The equation of state of the extended Hubbard model on a two-dimensional net with triangles, 8-rings and five sites per cell

Spin-½ electrons move on an infinite two-dimensional lattice with sites A, B, C, D and E in each cell. Each cell's bonds, with the far end's cell offset in brackets, are of three types:
  α: A–C, A–E(1,1)
  β: B–C, C–D, D–E, B–E(0,1)
  γ: C–E, C–E(0,1)
Coordination numbers are 2 for A, B and D, and 5 for C and E.

  H = Σ_bonds [−t T_ij + V n_i n_j] + Σ_sites U d_i,

with T_ij = Σ_σ (c†_iσ c_jσ + h.c.), n_i = n_i↑ + n_i↓ and d_i = n_i↑ n_i↓. Here t = 1, V = 1 and U = 2. Let e(n) be the ground-state energy per site at n electrons per site. What do bounds on it prove about the chemical potential, the charge gap at n = 2/5 and phase separation?

Bounds are rounded outwards (lower ones down, upper ones up), and the lines' intercepts down. Percentages come from the printed numbers.

Lower bounds come from Anderson's argument. In a symmetry-averaged state equivalent terms have equal means, so one cell of H − μ Σ n_i has the same mean as any cluster operator h with the same total coefficient for each type of term. That mean is at least the lowest level of h over all particle numbers. The equivalent sites are B ~ D and C ~ E. The coefficients are optimized on the sites A00 B00 C00 E01, and then on A00 B00 C00 D00 E00 E01 E11, there with T_ij and S_i·S_j allowed on further pairs (S_i the spin at i), in 1 s a point. Sites are named by position, so B10 is site B of cell (1,0). Upper bounds are from mean-field states or strips in matrix-product states of bond dimension up to 64. The gap between the two is given relative to the energy that the upper bound gains over uncorrelated sites, filled at random so as to minimize just the on-site terms.

At n = 2/5, with sites numbered from 1 as listed, the coefficients on four sites, at μ = −2.08, round to
  h = −2 T_13 − 3.44 T_23 − 0.56 T_24 − 2 T_34 + 2 d_1 + 4 d_2 + 2.85 d_3 + 1.15 d_4 + 2 n_1 n_3 + 2.37 n_2 n_3 + 1.63 n_2 n_4 + 2 n_3 n_4 + 2.08 n_1 + 4.16 n_2 + 3.23 n_3 + 0.93 n_4.
With 0, 1, 2, … electrons the lowest levels are about 0.00, −1.801, −1.803, 1.48, 5.68, 12.73, 22.39, 41.26, 62.80. The proved minimum gives e ≥ [−1.8034 − 2.08 × 2]/5 ≥ −1.193.

The table's other lower bounds, including all those on 7 sites, come from separate certificates that are not shown. Unless stated otherwise, what follows uses the better lower bound in each row. Each certificate holds at every density, as a line of slope μ below e(n).
n | lower bound, 4 sites | lower bound, 7 sites | upper bound | uncorrelated sites | gap | the better bound's line
1/5 | −0.730 | −0.674 | −0.578 | 0.064 | 15% | −0.124 − 2.752n
2/5 | −1.193 | −0.955 | −0.813 | 0.256 | 13% | −0.947 − 0.021n
3/5 | −1.250 | −0.815 | −0.688 | 0.576 | 10% | −1.612 + 1.328n
4/5 | −0.964 | −0.502 | −0.409 | 1.024 | 6.5% | −2.035 + 1.916n
1 | −0.451 | −0.043 | 0.015 | 1.600 | 3.7% | −2.621 + 2.578n
6/5 | 0.272 | 0.500 | 0.519 | 2.704 | 0.87% | −3.75 + 3.541n
7/5 | 1.537 | 1.706 | 1.830 | 3.936 | 5.9% | −8.409 + 7.225n
8/5 | 3.090 | 3.402 | 3.495 | 5.296 | 5.2% | −12.05 + 9.657n
9/5 | 5.551 | 5.634 | 5.710 | 6.784 | 7.1% | −17.795 + 13.016n
Exactly, e(0) = 0 and e(2) = 8.4.

Since e is convex, its slopes on either side of n lie between those of any chords to a lower and a higher density. The best chords give:
  n = 1/5: μ ≥ (−0.674 − 0)/0.2 ≥ −3.37 and μ ≤ (−0.813 + 0.674)/0.2 ≤ −0.69
  n = 2/5: μ ≥ (−0.955 + 0.578)/0.2 ≥ −1.89 and μ ≤ (−0.688 + 0.955)/0.2 ≤ 1.34
  n = 3/5: μ ≥ (−0.815 + 0.813)/0.2 ≥ −0.01 and μ ≤ (−0.409 + 0.815)/0.2 ≤ 2.03
  n = 4/5: μ ≥ (−0.502 + 0.688)/0.2 ≥ 0.93 and μ ≤ (0.519 + 0.502)/0.4 ≤ 2.56
  n = 1: μ ≥ (−0.043 + 0.409)/0.2 ≥ 1.83 and μ ≤ (0.519 + 0.043)/0.2 ≤ 2.81
  n = 6/5: μ ≥ (0.500 − 0.015)/0.2 ≥ 2.42 and μ ≤ (1.830 − 0.500)/0.2 ≤ 6.65
  n = 7/5: μ ≥ (1.706 − 0.519)/0.2 ≥ 5.93 and μ ≤ (3.495 − 1.706)/0.2 ≤ 8.95
  n = 8/5: μ ≥ (3.402 − 1.830)/0.2 ≥ 7.86 and μ ≤ (5.710 − 3.402)/0.2 ≤ 11.54
  n = 9/5: μ ≥ (5.634 − 3.495)/0.2 ≥ 10.69 and μ ≤ (8.4 − 5.634)/0.2 ≤ 13.83
The charge gap at n = 2/5, the jump of the slope, is at most 1.34 + 1.89 = 3.23. Chords cannot show that it is positive.

If two densities coexist, e is linear between them. That rules out these pairs, and any that enclose them:
  0 and 2/5: mixed with weights 1/2 and 1/2, they have energy at least −0.478, but e(1/5) ≤ −0.578;
  1/5 and 3/5: mixed with weights 1/2 and 1/2, they have energy at least −0.745, but e(2/5) ≤ −0.813;
  2/5 and 1: mixed with weights 1/3 and 2/3, they have energy at least −0.347, but e(4/5) ≤ −0.409;
  3/5 and 6/5: mixed with weights 1/3 and 2/3, they have energy at least 0.061, but e(1) ≤ 0.015;
  1 and 7/5: mixed with weights 1/2 and 1/2, they have energy at least 0.831, but e(6/5) ≤ 0.519;
  6/5 and 8/5: mixed with weights 1/2 and 1/2, they have energy at least 1.951, but e(7/5) ≤ 1.830;
  7/5 and 9/5: mixed with weights 1/2 and 1/2, they have energy at least 3.670, but e(8/5) ≤ 3.495;
  8/5 and 2: mixed with weights 1/2 and 1/2, they have energy at least 5.901, but e(9/5) ≤ 5.710.

At a given μ the density minimizes e − μn. A line a + sn and a trial value Φ of e − μn then require a + (s − μ)n ≤ Φ.
  At μ = 0.5 the state with n = 2/5 reaches −1.013, so n ≥ (−1.013 + 0.124)/(−2.752 − 0.5) ≥ 0.27 and n ≤ (−1.013 + 2.035)/(1.916 − 0.5) ≤ 0.73.
  At μ = 3.5 the state with n = 6/5 reaches −3.681, so n ≥ (−3.681 + 2.621)/(2.578 − 3.5) ≥ 1.14 and n ≤ (−3.681 + 8.409)/(7.225 − 3.5) ≤ 1.27.
  At μ = 6.5 the state with n = 6/5 reaches −7.281, so n ≥ (−7.281 + 3.750)/(3.541 − 6.5) ≥ 1.19 and n ≤ (−7.281 + 12.050)/(9.657 − 6.5) ≤ 1.52.
  At μ = 10 the state with n = 8/5 reaches −12.505, so n ≥ (−12.505 + 8.409)/(7.225 − 10) ≥ 1.47 and n ≤ (−12.505 + 17.795)/(13.016 − 10) ≤ 1.76.